Moment hierarchy for the spin-1 Heisenberg model on the Shastry–Sutherland lattice, J = (1, 0.4)

Spins 1 sit on the infinite Shastry–Sutherland lattice (a square lattice with orthogonal diagonal dimers, equivalent to the tiling 3².4.3.4). Its 2D cell has four sites (A1 to A4), and A2(−1,0) is A2 shifted by (−1,0) cells. Each cell's ten bonds form two symmetry classes:
class 1, J₁ = 1: A1–A2, A1–A2(−1,0), A1–A3, A1–A3(0,1), A2–A4, A2–A4(0,1), A3–A4, A3–A4(−1,0) (making a connected net)
class 2, J₂ = 0.4: A1–A4(−1,1), A2–A3 (making dimers)
H = Σ J Sᵢ·Sⱼ counts each bond once, with ħ = 1. Bound the ground-state energy per site, e.

Bounds and proved ranges are rounded outwards (lower ends down, upper ends up), and a tiny safety margin can shift even round values. Gaps and percentages come from the printed numbers.

Let c₁, c₂ be the means of ⟨S·S⟩ over each class. Then e = 2c₁ + 0.2 c₂. Squares give a first bound. Their four-spin terms cancel by S×S = iS, and an unbonded pair is given its extreme S·S.
Let S be A1's spin, and L₁ the sum over A2, A2(−1,0), A3, A3(0,1) and L₂ the spin of A4(−1,1). For U = −4.77 S − L₁ − 0.16 L₂ + iS×(L₁ + 0.16 L₂) and V = 4.77 + S·(L₁ + 0.16 L₂),
  0 ≤ U†·U + V² = 68.2587 + 25.62 S·L₁ + 4.5024 S·L₂ + 3L₁² + 0.96 L₁·L₂ + 0.0768 L₂².
On average S·L₁ = 4c₁, S·L₂ = c₂, L₁² ≤ 18 + 2c₂, L₁·L₂ ≤ 2 + 2c₁ and L₂² = 2, so 104.4 c₁ + 10.5024 c₂ ≥ −124.3323.
Multiplying by 0.01916 gives e ≥ −2.38221 + R, with the remainder R = −0.00031 c₁ − 0.00123 c₂ (rounded away from zero). Since c₁ ≤ 1 and c₂ ≤ 1, R ≥ −0.00154. So e ≥ −2.3838.

Any state bounds e from above. These repeat a unit along the given cell vectors, perhaps with commuting or disjoint gates on top, so that interval arithmetic can evaluate them on the infinite lattice.
optimized unit | repeated by | e ≤
four unentangled spins | (1,0) (0,1) | −1.8 + 10⁻⁶
four spins with 10 commuting gates exp(−iθSᶻSᶻ), one a bond, in local axes | (1,0) (0,1) | −2.0790
two 10-site clusters | (1,0) (0,5) | −2.0161
two 10-site clusters joined by four 3-site and four 2-site gates | (2,−1) (1,2) | −2.1222

The matrix ⟨P†Q⟩ over any list of operators is positive semidefinite in every state. A ground state averaged over symmetries keeps its energy, so entries can be equated under translations and 8 point operations, and many vanish or coincide by spin symmetries and time reversal. Optimizing over the remaining entries, or moments, is a semidefinite program, whose dual certificate is verified in interval arithmetic. The list is centred on A1, with 1 included, and reach is the sum of an operator's sites' distances from the centre, in bonds. For example, with A1, A2, A4(−1,1) as sites 0 to 2, the matrix's real part, summed over components, includes
P \ Q | S₀ | S₁ | S₂ | iS₀×S₁ | iS₀×S₂
S₀ | 2 | c₁ | c₂ | −c₁ | −c₂
S₁ | c₁ | 2 | ⟨S₁·S₂⟩ | c₁ | 0
S₂ | c₂ | ⟨S₁·S₂⟩ | 2 | 0 | c₂
iS₀×S₁ | −c₁ | c₁ | 0 | 4 − c₁ − ⟨(S₀·S₁)²⟩ | 2⟨S₁·S₂⟩ − Re⟨(S₀·S₁)(S₀·S₂)⟩
iS₀×S₂ | −c₂ | 0 | c₂ | 2⟨S₁·S₂⟩ − Re⟨(S₀·S₁)(S₀·S₂)⟩ | 4 − c₂ − ⟨(S₀·S₂)²⟩

rung | operators added (how many) | moments | e ≥ | relative gap to −2.1222 | uncertified c₁, c₂ | seconds
1 | Sᵢ to reach 1 (6) | 6 | −3.6001 | 70% | −2.00, 2.00 | <0.1
2 | Sᵢ to reach 4 (54) | 65 | −3.6001 | 70% | −2.00, 2.00 | <0.1
3 | Sᵢ·Sⱼ on bonds to reach 4 (31) | 135 | −3.6001 | 70% | −2.00, 2.00 | <0.1
4 | Sᵢ×Sⱼ on bonds to reach 5 (54) | 373 | −2.2196 | 4.6% | −1.20, 0.88 | 0.2
5 | rank-2 SᵢSⱼ on bonds to reach 4 (31) | 373 | −2.2196 | 4.6% | −1.20, 0.88 | 0.3
6 | products of spins two steps apart to reach 2 (54) | 897 | −2.1909 | 3.2% | −1.18, 0.87 | 0.8
7 | three-spin products to reach 2 (40) | 1324 | −2.1858 | 3.0% | −1.18, 0.87 | 1
8 | Sᵢ to reach 6 (113); Sᵢ·Sⱼ on bonds to reach 7 (99); Sᵢ×Sⱼ on bonds to reach 8 (114); rank-2 SᵢSⱼ on bonds to reach 7 (99); products of spins two steps apart to reach 4 (213); three-spin products to reach 4 (168) | 6980 | −2.1724 | 2.4% | −1.17, 0.86 | 100
Rank 2 is the symmetric traceless part of the tensor product, and pairs two steps apart get all three products. Three-spin products live on connected triples, as Sᵢ(Sⱼ·Sₖ) and Sᵢ·(Sⱼ×Sₖ). The levels of a bond require −c₂ ≥ −1, but rungs 1, 2 and 3 have −2.00, −2.00 and −2.00. Rung 4 has −0.88.

Starting from rung 7's −2.1858, each group of operators is either dropped or extended by one shell, and the extensions' gains were used to choose rung 8:
operators | e ≥ if dropped | next reach (how many) | moments | e ≥ if extended
Sᵢ | −2.2346 | 5 (81) | 1685 | −2.1834
Sᵢ·Sⱼ on bonds | −2.1946 | 5 (54) | 1463 | −2.1856
Sᵢ×Sⱼ on bonds | −2.2524 | 6 (66) | 1476 | −2.1852
rank-2 SᵢSⱼ on bonds | −2.1858 | 5 (54) | 1463 | −2.1858
products of spins two steps apart | −2.1960 | 3 (108) | 1647 | −2.1844
three-spin products | −2.1909 | 3 (100) | 2046 | −2.1824
Dropping Sᵢ×Sⱼ on bonds costs most, 0.0666 or 105% of that rung's gap. Of the extensions that were run, that of three-spin products gains most, 0.0034 or 5.3% of that rung's gap.

Rung 8 raises the −2.3838 worked out above to −2.1724, with a separate certificate that isn't printed. So −2.1724 ≤ e ≤ −2.1222, which is 0.3222 to 0.3724 below the unentangled state's −1.8. Diagonalizing 12 sites with periods (1,1) (1,−2) gives an uncertified −2.2386, which the lower bound rules out for the infinite lattice. Minimizing and maximizing a mean under rung 7 and e ≤ −2.1222 bounds it too.
symmetry-averaged mean | rung 8, uncertified | best trial state | proved range
c₁ | −1.173 | −1.149 | −1.182 to −1.118
c₂ | 0.865 | 0.876 | 0.574 to 0.979
S·S on A1–A4(−1,0) (2 steps) | 0.880 | not run | 0.702 to 0.975
S·S on A1–A4 (2 steps) | 0.892 | not run | 0.679 to 0.988
S·S on A1–A2(0,−1) (3 steps) | −0.803 | not run | −1.034 to −0.484
S·S on A1–A1(1,1) (3 steps) | 0.749 | not run | ≥ 0.263
S·S on A1–A4(1,1) (4 steps) | 0.745 | not run | not run

At other values of the spin S, rung 7 and a state with commuting gates, its repeating unit and angles chosen afresh for each row, give these bounds, beside the rung's uncertified means, all divided by S²:
S | e/S² ≥ | e/S² ≤ | relative gap | c₁ | c₂ | S·S on A1–A4(−1,0)
1/2 | −2.6172 | −2.3865 | 9.7% | −1.38 | 0.76 | 0.80
3/2 | −2.0500 | −1.9826 | 3.4% | −1.12 | 0.91 | 0.92
2 | −1.9847 | −1.9356 | 2.5% | −1.09 | 0.93 | 0.94
5/2 | −1.9464 | −1.9078 | 2.0% | −1.07 | 0.95 | 0.95
3 | −1.9212 | −1.8895 | 1.7% | −1.06 | 0.96 | 0.96